Bound states of a waveguide junction with three leads

· · · A · · ·
· · · B · · ↑
· · · C D E F
↑ · G H I · ·
J K L · · · ·
· M N · · · ·
· · O → · · ·

The lettered columns are 2, 1, 2, 1, 1, 2 and 1 wide, and the rows, from the top, 2, 2, 1, 2, 2, 2 and 1 high. Each arrow continues its row or column to infinity. With hard walls, bound the eigenvalues λₙ of −∇² below the continuum.

Bounds are rounded outwards (lower ones down, upper ones up). Gaps and binding energies come from the printed numbers.

The leads are 1 and 2 wide, so the continuum's edge is π²/4 = 2.467401. Hersch's method gives each shared border its own number p, and adds p∫ψ² over that border to the energy on one side and −p∫ψ² on the other, which changes nothing in total. Each piece then separates into intervals with these Robin coefficients at their ends (∞ at walls), and λ₁ is at least the lowest piece's level. The table gives each interval's two coefficients and its ground state, with rounded constants and coordinates measured within the piece, and adds up the exact levels, each rounded down.

piece | x ends: ground state | y ends: ground state | level ≥
A | (∞, ∞): sin(πx) | (−2.9, ∞): sinh(2.90(2−y)) | 9.869 − 8.410 = 1.459
B | (∞, ∞): sin(πx) | (−2.9, 2.9): exp(−2.9y) | 9.869 − 8.410 = 1.459
C | (∞, 0.9): sin(1.99x) | (−1.7, 2.9): sinh(1.67(1−y) + 0.66) | 3.978 − 2.782 = 1.196
D | (−0.9, 2.9): sinh(0.608(1−x) + 0.21) | (−0.4, ∞): sin(1.26(1−y)) | −0.370 + 1.598 = 1.228
E | (−2.9, 2.2): cosh(2.90(2−x) + 0.99) | (∞, ∞): sin(πy) | −8.411 + 9.869 = 1.458
F | (−2.2, ∞): sinh(2.14(1−x)) | (∞, 2.95): sin(2.45y) | −4.580 + 5.996 = 1.416
G | (∞, 0.7): sin(1.07x) | (−0.5, ∞): (2−y) | 1.153
H | (−0.7, 0.9): sinh(0.635(1−x) + 0.88) | (∞, 1.7): sin(1.25y) | −0.404 + 1.570 = 1.166
I | (−0.9, ∞): sin(0.542(1−x)) | (∞, 0.4): sin(0.979y) | 0.294 + 0.959 = 1.253
J | (∞, −0.6): sinh(0.395x) | (∞, 1.13): sin(1.17y) | −0.157 + 1.367 = 1.210
K | (0.6, −0.3): sin(0.330x + 0.50) | (0.6, ∞): sin(1.05(2−y)) | 0.109 + 1.093 = 1.202
L | (0.3, ∞): sin(0.940(2−x)) | (0.2, 0.5): cos(0.546y − 0.35) | 0.883 + 0.298 = 1.181
M | (∞, −0.5): sin(1.17x) | (∞, −0.6): sinh(0.395y) | 1.358 − 0.157 = 1.201
N | (0.5, ∞): sin(1.01(2−x)) | (1.2, −0.2): sin(0.392y + 0.32) | 1.028 + 0.153 = 1.181
O | (∞, 2.95): sin(1.36x) | (∞, −1.2): sinh(0.790y) | 1.837 − 0.625 = 1.212

The lead at J, with p = −1.13, has π²/4 − 1.13² ≥ 1.190 and the leads at F and O, with p = −2.95, have π² − 2.95² ≥ 1.167. So λ₁ ≥ 1.153.

Cutting off a lead 1.5 widths down with a Robin wall of coefficient κ leaves a tail that costs at least its threshold minus κ². So λₙ is at least the smaller of that and the cut region's n-th level, which finite elements bound by Lehmann–Goerisch. The same functions, with tails that decay at the rate κ, give upper bounds. Binding is the edge minus the upper bound.

n | widest lead's κ | lower | upper | binding/edge | gap/binding
1 | 1.047 | 1.36974 | 1.36976 | 44.5% | 0.0018%
2 | 0.529 | 2.18736 | 2.18742 | 11.3% | 0.021%
3 | 0.3501 | 2.34466 | 2.34473 | 4.97% | 0.057%

Neumann cuts at the arrows' tails (Robin ones in narrower leads) leave level 4 at or above 2.774, so exactly three levels lie below the edge. The maps give the trial probabilities in percent (uncertified), with the sign of ψ, or ± where both signs matter.

n = 1, with under 1% in the leads:
 ·  ·  · <1  ·  ·  ·
 ·  ·  · <1  ·  ·  ·
 ·  ·  · <1 <1 <1 <1
 ·  ·  3 <1 <1  ·  ·
 4 16 40  ·  ·  ·  ·
 ·  7 29  ·  ·  ·  ·
 ·  ·  1  ·  ·  ·  ·

n = 2, with under 1% in the leads:
  ·   ·   ·  <1   ·   ·   ·
  ·   ·   ·  <1   ·   ·   ·
  ·   ·   ·  +2  +2  <1  <1
  ·   · +39 +25  +7   ·   ·
 <1  <1  ±9   ·   ·   ·   ·
  ·  −2 −13   ·   ·   ·   ·
  ·   ·  −1   ·   ·   ·   ·

n = 3, with 32% in the leads:
  ·   ·   ·  <1   ·   ·   ·
  ·   ·   ·  <1   ·   ·   ·
  ·   ·   ·  <1  <1  <1  <1
  ·   ·  −2  −2  −1   ·   ·
+39  +9  ±1   ·   ·   ·   ·
  ·  −1 −12   ·   ·   ·   ·
  ·   ·  −1   ·   ·   ·   ·